Ground state of a quantum graph with one independent loop and four Dirichlet ends

The wires are AB, DE, DG, AO, BO, FO of length 1; AC, BD, DF, EH, FG, GI, EO of length 2. On each, the Hamiltonian is −d²/dx². At an end marked O, ψ = 0. At the vertices A to I, ψ is continuous and its outgoing slopes add up to zero. Bound the lowest level λ₁.

Bounds are rounded outwards (lower ones down, upper ones up), and the tabulated energies are rounded up. Gaps come from the printed bounds.

The total length is 20, and cutting AC, EH or GI would isolate a part from O, so rearrangement onto an interval with one free end gives λ₁ ≥ π²/1600 ≥ 0.00616.

The torsion function w solves −w″ = 1. Its vertex values, named after the vertices, obey Σ(own − neighbour's)/ℓ = Σℓ/2, summed over a vertex's wires, of lengths ℓ:

5A − 2B − C = 4
−2A + 5B − D = 4
−A + C = 2
−B + 6D − 2E − F − 2G = 6
−2D + 4E − H = 5
−D + 4F − G = 5
−2D − F + 4G − I = 5
−E + H = 2
−G + I = 2

So (A, B, C, D, E, F, G, H, I) = (1066, 1211, 1680, 2695, 2513, 1839, 3126, 3127, 3740)/307.

wire | ℓ | w, with x from the first end | maximum | ∫w | ∫w²
AB | 1 | 1066/307 + 597x/614 − x²/2 | 3.945 at x = 597/614 | 3.79 | 14.4
AC | 2 | 1066/307 + 2x − x²/2 | 5.472 at C | 9.61 | 46.9
BD | 2 | 1211/307 + 1049x/307 − x²/2 | 8.779 at D | 13.39 | 93.6
DE | 1 | 2695/307 − 57x/614 − x²/2 | 8.779 at D | 8.57 | 73.4
DF | 2 | 2695/307 − 121x/307 − x²/2 | 8.779 at D | 15.44 | 120.5
DG | 1 | 2695/307 + 1169x/614 − x²/2 | 10.18 at G | 9.56 | 91.6
EH | 2 | 2513/307 + 2x − x²/2 | 10.19 at H | 19.04 | 181.9
FG | 2 | 1839/307 + 1901x/614 − x²/2 | 10.18 at G | 16.84 | 144.8
GI | 2 | 3126/307 + 2x − x²/2 | 12.182 at I | 23.03 | 265.9
AO | 1 | 1066/307 − 1825x/614 − x²/2 | 3.472 at A | 1.82 | 4.3
BO | 1 | 1211/307 − 2115x/614 − x²/2 | 3.945 at B | 2.06 | 5.5
EO | 2 | 2513/307 − 1899x/614 − x²/2 | 8.186 at E | 8.85 | 50.4
FO | 1 | 1839/307 − 3371x/614 − x²/2 | 5.990 at F | 3.08 | 12.5

For a positive function, the least value of −w″/w is a lower bound (Barta), so λ₁ ≥ 1/max w ≥ 0.08208. As a trial state, w gives λ₁ ≤ ∫w/∫w² ≈ 135.1/1106, at most 0.1222.

A bound on λ₂ comes from the trace of the Green function. Between vertices it is the inverse R of the conductance matrix, and 307R has the lower triangle

A: 196
B: 85 170
C: 196 85 810
D: 33 66 33 264
E: 22 44 22 176 322
F: 15 30 15 120 80 222
G: 27 54 27 216 144 154 400
H: 22 44 22 176 322 80 144 936
I: 27 54 27 216 144 154 400 144 1014

Setting ψ = 0 at all vertices lowers no level, and reduces Σ1/λₙ by T = Σℓ(Rᵤᵤ + Rᵤᵥ + Rᵥᵥ)/3 = (451 + 2404 + 1000 + 762 + 1212 + 880 + 3160 + 1552 + 3628 + 196 + 170 + 644 + 222)/921 = 5427/307. It leaves the lowest levels π²/4 and π²/4. So 1/λ₁ ≤ T + 4/π², or λ₁ ≥ 0.05530, and 1/λ₂ ≤ T + 8/π² − 1/0.1222, or λ₂ ≥ 0.097. That fails to clear 0.1222.

Grounding one more vertex (ψ = 0 there) gives a lowest level of at most λ₂. The new torsion function peaks at 11.70 for A, 10.93 for B, 12 for C, 5 for D, 196/23 for E, 297/37 for F, 163/25 for G, 138/13 for H and 8.456 for I. With D grounded it has A = 19/8, B = 7/4, C = 35/8, E = 7/3, F = 2, G = 3, H = 13/3, I = 5 and peaks at I, so Barta gives λ₂ ≥ 0.200.

With more digits, the energy of w is 135.07/1105.7 ≈ 0.12216, and its variance is 20/1105.7 − 0.12216² ≈ 0.00317. Temple's bound is 0.12216 − 0.00317/(0.2 − 0.12216), so λ₁ ≥ 0.0814, no better than Barta's 0.08208. Each further step solves −v″ = w and replaces w by v. The table gives its energy and variance, and Temple's bound both with λ₂ ≥ 0.2 and with λ₂ ≥ 0.302, which an exact count of levels proves.

step | upper | variance | lower, with 0.2 | with 0.302 | smaller gap/upper | time so far
1 | 0.1222 | 0.00317 | 0.0814 | 0.1045 | 14% | <1 ms
2 | 0.1170605 | 0.0001394 | 0.11537 | 0.11630 | 0.65% | 2 ms
3 | 0.116506 | 1.7×10⁻⁵ | 0.116302 | 0.116414 | 0.079% | 4 ms
4 | 0.1164344 | 2.21×10⁻⁶ | 0.116407 | 0.116422 | 0.011% | 6 ms